Bottom of the lowest band, from local energies, in an orthorhombic lattice with space group Pbcm

A particle in the infinite continuum has H = −∇² + V, where

V = C₁ − 1.5 C₂ − 1.5 C₃
C₁ = cos x
C₂ = sin x sin y
C₃ = sin x cos y sin z

The coordinates are the phases bᵢ·r of the cell's reciprocal basis, so ∇² = ∂x² + 0.75∂y² + 1.25∂z², with energies in units of ħ²b₁²/2m. Reciprocal vectors G = (h, j, l) have integer entries, and |G|² = h² + 0.75j² + 1.25l². Bound the least energy E₀, which is measured from V's mean.

Bounds are rounded outwards (lower ones down, upper ones up). Percentages come from the printed numbers.

Term by term V ≥ −(1×1 + 1.5×1 + 1.5×1) = −4, and subdividing the cell proves V ≥ v = −2.35. To improve on E₀ ≥ −2.35, write H = (∇ + ∇S)†·(∇ + ∇S) + ε, with S real and periodic. Here ε = V + ∇²S − |∇S|² is the local energy of exp(−S). The first term is nonnegative and annihilates exp(−S), so min ε ≤ E₀ ≤ max ε (Barta).

Build S from C₁, C₂ and C₃. Each symmetrized wave C below has −∇²C = tC, so its coefficient in ∇Cᵢ·∇Cⱼ is that in CᵢCⱼ times (tᵢ + tⱼ − t)/2.

wave | t | size at most
C₁ | 1 | 1
C₂ | 1.75 | 1
C₃ | 3 | 1
C₄ = cos 2y | 3 | 1
C₅ = cos 2x | 4 | 1
C₆ = sin 2y sin z | 4.25 | 1
C₇ = sin 2x sin y | 4.75 | 1
C₈ = cos 2z | 5 | 1
C₉ = sin 2x cos y sin z | 6 | 1
C₁₀ = cos 2x cos 2y | 7 | 1
C₁₁ = cos 2y cos 2z | 8 | 1
C₁₂ = cos 2x sin 2y sin z | 8.25 | 1
C₁₃ = cos 2x cos 2z | 9 | 1
C₁₄ = cos 2x cos 2y cos 2z | 12 | 1

C₁² = 1/2 + (1/2) C₅, so |∇C₁|² = 1/2 − (1/2) C₅
C₁C₂ = (1/2) C₇, so ∇C₁·∇C₂ = −(1/2) C₇
C₁C₃ = (1/2) C₉, so ∇C₁·∇C₃ = −(1/2) C₉
C₂² = 1/4 − (1/4) C₄ − (1/4) C₅ + (1/4) C₁₀, so |∇C₂|² = 7/16 − (1/16) C₄ + (1/16) C₅ − (7/16) C₁₀
C₂C₃ = (1/4) C₆ − (1/4) C₁₂, so ∇C₂·∇C₃ = (1/16) C₆ + (7/16) C₁₂
C₃² = 1/8 + (1/8) C₄ − (1/8) C₅ − (1/8) C₈ − (1/8) C₁₀ − (1/8) C₁₁ + (1/8) C₁₃ + (1/8) C₁₄, so |∇C₃|² = 3/8 + (3/16) C₄ − (1/8) C₅ − (1/16) C₈ + (1/16) C₁₀ + (1/8) C₁₁ − (3/16) C₁₃ − (3/8) C₁₄

For S = s₁C₁ + s₂C₂ + s₃C₃, ε has mean −0.5 s₁² − 0.4375 s₂² − 0.375 s₃², and its terms include C₁ times 1 − s₁, C₂ times −1.5 − 1.75 s₂ and C₃ times −1.5 − 3 s₃.

The coefficients 1, −6/7 and −0.5 would make ∇²S cancel V. Tuned for a term-by-term estimate, S = −0.71 C₂ − 0.5 C₃ gives
ε = −0.31429375 + C₁ − 0.2575 C₂ − 0.01536875 C₄ − 0.00025625 C₅ − 0.044375 C₆ + 0.015625 C₈ + 0.20491875 C₁₀ − 0.03125 C₁₁ − 0.310625 C₁₂ + 0.046875 C₁₃ + 0.09375 C₁₄.
The waves add up to at most 2.0206 in size, so E₀ ≥ −2.335.

Tuned for the true minimum, S = 0.49 C₁ − 0.53 C₂ − 0.38 C₃ gives
ε = −0.29709375 + 0.51 C₁ − 0.5725 C₂ − 0.36 C₃ − 0.00951875 C₄ + 0.12054375 C₅ − 0.025175 C₆ − 0.2597 C₇ + 0.009025 C₈ − 0.1862 C₉ + 0.11386875 C₁₀ − 0.01805 C₁₁ − 0.176225 C₁₂ + 0.027075 C₁₃ + 0.05415 C₁₄.
At (π/2, π/2, π/2), ε ≈ −0.921, and subdivision proves −0.937 ≤ ε ≤ 0.85 everywhere.

Since min ε is concave in S, it can be maximized numerically, and then proved by subdivision. The listed waves join S in order of their terms' sizes in the last ε above. The shortfall is measured from the upper end of −0.6657 ≤ E₀ ≤ −0.6656, which Ritz's method and a Schur complement give in 613 fully symmetric functions (the ground state is positive, so it has that symmetry).

waves in S | rounded coefficients of C₁, C₂, C₃ | E₀ ≥ | relative shortfall | time
C₁, C₂ and C₃ | 0.49, −0.53, −0.38 | −0.937 | 41% | 0.1 s
+ C₇, C₉ | 0.54, −0.57, −0.40 | −0.893 | 34% | 0.3 s
+ C₅, C₁₀, C₁₂ | 0.63, −0.67, −0.45 | −0.788 | 18% | 1.3 s
+ C₄, C₆, C₈, C₁₁, C₁₃, C₁₄ | 0.62, −0.67, −0.44 | −0.729 | 9.5% | 0.7 s
+ 14 more from the previous row's ε | 0.69, −0.73, −0.46 | −0.688 | 3.4% | 1.0 s

Second-order perturbation theory gives −1²×(1/2)/1 − 1.5²×(1/4)/1.75 − 1.5²×(1/8)/3 ≈ −0.91518, which is provably too low, by about 37% of |E₀|.

Scale V by λ, and compare the first row's bound and relative shortfall with those of the Schur complement on the 5 functions of least t, which lowers λV among the rest to a floor proved afresh for each λ. Barta's bounds use the unrounded coefficients.

λ | E₀ at most | floor of λV | rounded coefficients in S | Barta | Schur
0.25 | −0.055291 | −0.587 | 0.20, −0.19, −0.12 | −0.1039 (88%) | −0.055345 (0.098%)
1 | −0.6656 | −2.35 | 0.49, −0.53, −0.38 | −0.937 (41%) | −0.695 (4.4%)
4 | −4.90 | −9.39 | 1.0, −1.2, −1.0 | −5.85 (19%) | −7.57 (54%)
16 | −27.3 | −37.6 | 1.9, −2.6, −2.4 | −29.5 (8.1%) | −42.1 (54%)

Barta's bound is the higher only at λ = 4 and 16.